Certifying the spin gap of an acyclic C₁₁H₁₃ radical in the Pariser–Parr–Pople model

The molecule is C₁₁H₁₃, with the SMILES [CH2]C=C(C=C)C=C(C=C)C=C. Its 11 carbons, numbered in that order, have one π orbital each, and the 10 bonds are 1–2–3–4–5, 6–7–8–9, 10–11, 3–6 and 7–10. The Hamiltonian is H = −t Σ hᵢⱼ + U Σ nᵢ↑nᵢ↓ + Σ Vᵢⱼ(nᵢ − 1)(nⱼ − 1), where hᵢⱼ = Σσ (c†ᵢσ cⱼσ + h.c.) hops along a bond. Here t = 2.4 eV and U = 11.26 eV. The geometry is idealized as flat, with bonds of 1.4 Å and 120° angles; 1–2–3–4, 6–3–4–5, 2–3–6–7, 3–6–7–8, 10–7–8–9 and 6–7–10–11 are trans. The last sum has each pair of atoms once. At r Å apart, Vᵢⱼ is Ohno's form U/√(1 + (Ur/14.4)²) rounded to 0.01 eV, which at the shortest distances gives 7.59 eV at 1.40 Å, 5.25 eV at 2.425 Å and 4.68 eV at 2.80 Å.

For 11 π electrons in this finite lattice model, E(S) is the lowest energy with total spin S. Which spin lies lowest, and by how much?

Bounds are rounded outwards (lower ones down, upper ones up). Gaps and percentages come from the rounded numbers.

The Hückel levels are ±5.126, ±4.157, ±2.400 (twice), ±1.589 and 0 eV, so 11 free electrons leave an open shell, with one in the orbital at 0 eV. That level is spanned by |1⟩ − |3⟩ + |5⟩ + |7⟩ − |9⟩ − |11⟩. Atoms 1, 3, 5, 7, 9 and 11 form one sublattice, against five in the other, so Ovchinnikov's rule suggests S = 1/2. The table has the first four of the six possible spins.

S | multiplets | free electrons | E(S) ≤ (Lanczos vector)
1/2 | 104,544 | −31.34 | −22.052
3/2 | 81,675 | −28.17 | −19.575
5/2 | 24,200 | −23.37 | −16.310
7/2 | 2,904 | −18.57 | −12.967

The trial states suggest Δ = E(3/2) − E(1/2) ≈ 2.477 eV, but a positive lower bound on Δ needs a lower bound on E(3/2) above −22.052 eV. We minimize ⟨H⟩ over moments for which ⟨A†B⟩ is a positive semidefinite matrix, and verify the dual solution in interval arithmetic. The sector enters as ⟨A†Z⟩ = 0 for Z = Σnᵢ − 11 and the total Sᶻ − S and S⁺, which annihilate a multiplet's top state. Moments are averaged over particle–hole conjugation and the symmetry (1↔9, 2↔8, 3↔7, 4↔10, 5↔11). Rung 0 draws A and B from 1, cᵢσ, nᵢ, nᵢ↑nᵢ↓, cᵢ↑cᵢ↓ and the spins Sᵢ, and each later rung adds a family, all together with adjoints, spin-rotated images and i ↔ j.

rung | added | moments | seconds | E(1/2) ≥ | E(3/2) ≥ | Δ ≥ | Δ ≤
0 | – | 247 and 247 | 0.3 | −31.344 | −28.166 | −6.114 | 11.769
1 | nᵢ↓cᵢ↑ on the 11 atoms | 332 and 332 | 0.3 | −25.787 | −23.577 | −1.525 | 6.212
2 | c†ᵢσ cⱼσ′ and cᵢσ cⱼσ′ on the 10 bonds | 752 and 752 | 3.0 | −22.878 | −20.585 | 1.467 | 3.303
3 | Sᶻᵢcⱼ↑ + S⁻ᵢcⱼ↓ on the 10 bonds | 1005 and 1005 | 5.4 | −22.685 | −20.302 | 1.750 | 3.110
4 | nᵢcⱼ↑ on the 10 bonds | 1399 and 1399 | 12 | −22.511 | −20.097 | 1.955 | 2.936
5 | c†ⱼ↓cᵢ↑cᵢ↓ on the 10 bonds | 1929 and 1929 | 24 | −22.420 | −20.021 | 2.031 | 2.845
6 | Sᶻᵢcₖ↑ + S⁻ᵢcₖ↓ on the 11 pairs i, k two bonds apart | 2703 and 2703 | 56 | −22.365 | −19.948 | 2.104 | 2.790

Rung 2 is the first to prove Δ > 0, and the last bracket is 28% as wide as the expected gap. For the other spins, rung 2 without the condition on S⁺ gives E(S) ≥ −17.267 eV for all S ≥ 5/2. So the ground state is a doublet, as the sublattice count suggested, and these bounds put every other spin at least 2.104 eV higher. The differences of each rung's two lower bounds, 2.210, 2.293, 2.383, 2.414, 2.399 and 2.417 eV from rung 1 on, are only estimates. At rung 5, a rotation-invariant mixture with only ⟨S²⟩ ≥ 15/4 has 934 moments and gives E(3/2) ≥ −22.170 eV, a loss of 2.149 eV. Keeping Sᶻ = 3/2 but dropping the condition on S⁺ gives −20.022 eV, a loss of 0.001 eV.

Some uncertified moments at rung 6, beside the symmetry-averaged trial states', are:

moment | S = 1/2, optimum | S = 1/2, trial | S = 3/2, optimum | S = 3/2, trial
⟨Sᶻ₁⟩ | 0.111 | 0.120 | 0.222 | 0.227
⟨Sᶻ₂⟩ | −0.035 | −0.047 | 0.023 | 0.006
⟨Sᶻ₃⟩ | 0.116 | 0.141 | 0.111 | 0.120
⟨Sᶻ₄⟩ | −0.035 | −0.047 | 0.024 | 0.007
⟨Sᶻ₅⟩ | 0.113 | 0.120 | 0.221 | 0.224
⟨Sᶻ₆⟩ | −0.039 | −0.073 | 0.297 | 0.332
⟨h₁₂⟩ | 1.619 | 1.646 | 1.300 | 1.321
⟨h₂₃⟩ | 0.870 | 0.837 | 1.044 | 1.058
⟨h₃₄⟩ | 0.866 | 0.832 | 1.041 | 1.053
⟨h₃₆⟩ | 1.173 | 1.168 | 0.786 | 0.688
⟨h₄₅⟩ | 1.616 | 1.646 | 1.303 | 1.327
electrons per orbital at −2.400 | 1.919 | 1.920 | 1.825 | 1.830
electrons per orbital at −1.589 | 1.855 | 1.860 | 1.200 | 1.177
electrons per orbital at 0.000 | 1.000 | 1.000 | 1.000 | 1.000
electrons per orbital at 1.589 | 0.145 | 0.140 | 0.800 | 0.823
electrons per orbital at 2.400 | 0.081 | 0.080 | 0.175 | 0.170

For the plain Hubbard model on the same graph, in units of t, the first rungs give these lower bounds on Δ.

model | E(1/2) ≤ | E(3/2) ≤ | difference | rung 1 | rung 2 | rung 3 | rung 4 | rung 5
Hubbard, U = 1t | −10.589 | −9.481 | 1.108 | 0.872 | 0.940 | 1.019 | 1.056 | 1.071
Hubbard, U = 2t | −8.594 | −7.678 | 0.916 | 0.376 | 0.560 | 0.724 | 0.770 | 0.799
Hubbard, U = 4t | −5.872 | −5.244 | 0.628 | −0.206 | 0.058 | 0.346 | 0.380 | 0.407